The low levels of HeH₄⁵⁺ as a bow tie

Nucleus 1 (charge 2) is at (0,0,0); nuclei 2,3 (charge 1) are at height z = 3, 1.5 from the z axis, at azimuths 0° and 180°; nuclei 4,5 (charge 1) are at height z = −3, 1.5 from the z axis, at azimuths 0° and 180°. They are held fixed. An electron in ℝ³, at distances r₁, …, r₅ from them, has H = −½Δ − 2/r₁ − 1/r₂ − 1/r₃ − 1/r₄ − 1/r₅ in atomic units. Which levels lie below −1.4792, and in what order?

Bounds are rounded outwards (lower ones down, upper ones up). Gaps come from the printed bounds.

The point group D₂h makes the sites within {2–5} equivalent. Its 8 symmetry sectors are named here by a function that belongs to each, about the centroid, (s) being the invariant one. The second level of (s) is called 2(s). One s orbital on each of the 5 sites spans 2×(s), (x), (z) and (xz), and the 15 p orbitals span 2×(s), 3×(x), 2×(y), 3×(z), (xy), 2×(xz), (yz) and (xyz).

The table gives the distances Rᵢⱼ and, from their unrounded values, the potential of the other charges Zⱼ and ⟨H⟩ (rounded up) in each nucleus's own 1s orbital.
site | to 1 | to 2 | to 3 | to 4 | to 5 | Σ Zⱼ/Rᵢⱼ | 1s energy
1 | 0 | 3.35 | 3.35 | 3.35 | 3.35 | 1.19 | −3.19
2 | 3.35 | 0 | 3 | 6 | 6.71 | 1.25 | −1.73

By Birman–Schwinger, the levels below −(1.72)²/2 are as many as the eigenvalues above 1.72 of Σ ZᵢPᵢₙ/n, where Zᵢ is site i's charge and Pᵢₙ projects on its shell n of Sturmians (hydrogen orbitals with exponent 1.72) in the inner product of −½Δ + 1.4792. Past shell N, replacing 1/n by 0 can only lower that count, and by 1/(N+1) only raise it. The larger count is finite once 6/(N+1) < 1.72, from N = 3 on. Interval arithmetic gives these numbers of levels in each sector, and of states in all:
N | (s) | (x) | (y) | (z) | (xz) | others | states | time
2 | ≥1 | ≥0 | ≥0 | ≥0 | ≥0 | ≥0 | ≥1 | 20 ms
3 | 1–6 | 0–4 | 0–2 | 0–5 | 0–3 | 0–3 | 1–23 | 70 ms
4 | 1–3 | 0–2 | 0–1 | 1–2 | 0–1 | 0 | 2–9 | 70 ms
6 | 2–3 | 1–2 | 1 | 1–2 | 0–1 | 0 | 5–9 | 0.1 s
8 | 2 | 1 | 1 | 1 | 1 | 0 | 6 | 0.2 s
So exactly 6 states, not counting spin, lie below −1.4792.

Moving the exponent from 1.72 until a count changes encloses each level E.
level | N=4 (0.2 s) | N=8 (0.3 s) | N=16 (5.6 s) | functions | last gap/(−E)
1(s) | [−3.94, −2.37] | [−3.32, −3.04] | [−3.213, −3.165] | 1056 | 2%
2(s) | [−2.20, −1.41] | [−1.910, −1.815] | [−1.880, −1.866] | 1056 | 0.8%
1(x) | [−2.07, −1.32] | [−1.741, −1.680] | [−1.7209, −1.7148] | 1020 | 0.4%
1(y) | [−1.72, −1.22] | [−1.586, −1.564] | [−1.5802, −1.5789] | 884 | 0.08%
1(z) | [−2.20, −1.51] | [−1.950, −1.903] | [−1.9344, −1.9289] | 1020 | 0.3%
1(xz) | [−2.06, −1.11] | [−1.66, −1.52] | [−1.620, −1.606] | 984 | 0.9%
Of 14 pairs of levels in different sectors, these columns order 4, 12 and 14. N = 16 proves 1(s) < 1(z) < 2(s) < 1(x) < 1(xz) < 1(y). For the ground level, the first table's −3.19 is a better ceiling.

The first excitation, to 1(z), costs between 1.25 and 1.29.

With all lengths times 0.5, N = 16 gives 1(s) in [−4.406, −4.394], 1(z) in [−3.0663, −3.0631], 2(s) in [−2.638, −2.626], 1(x) in [−2.5529, −2.5508], 1(xz) in [−2.0955, −2.0901] and 1(y) in [−2.31084, −2.31051]. So on the way 1(xz) crosses 1(y).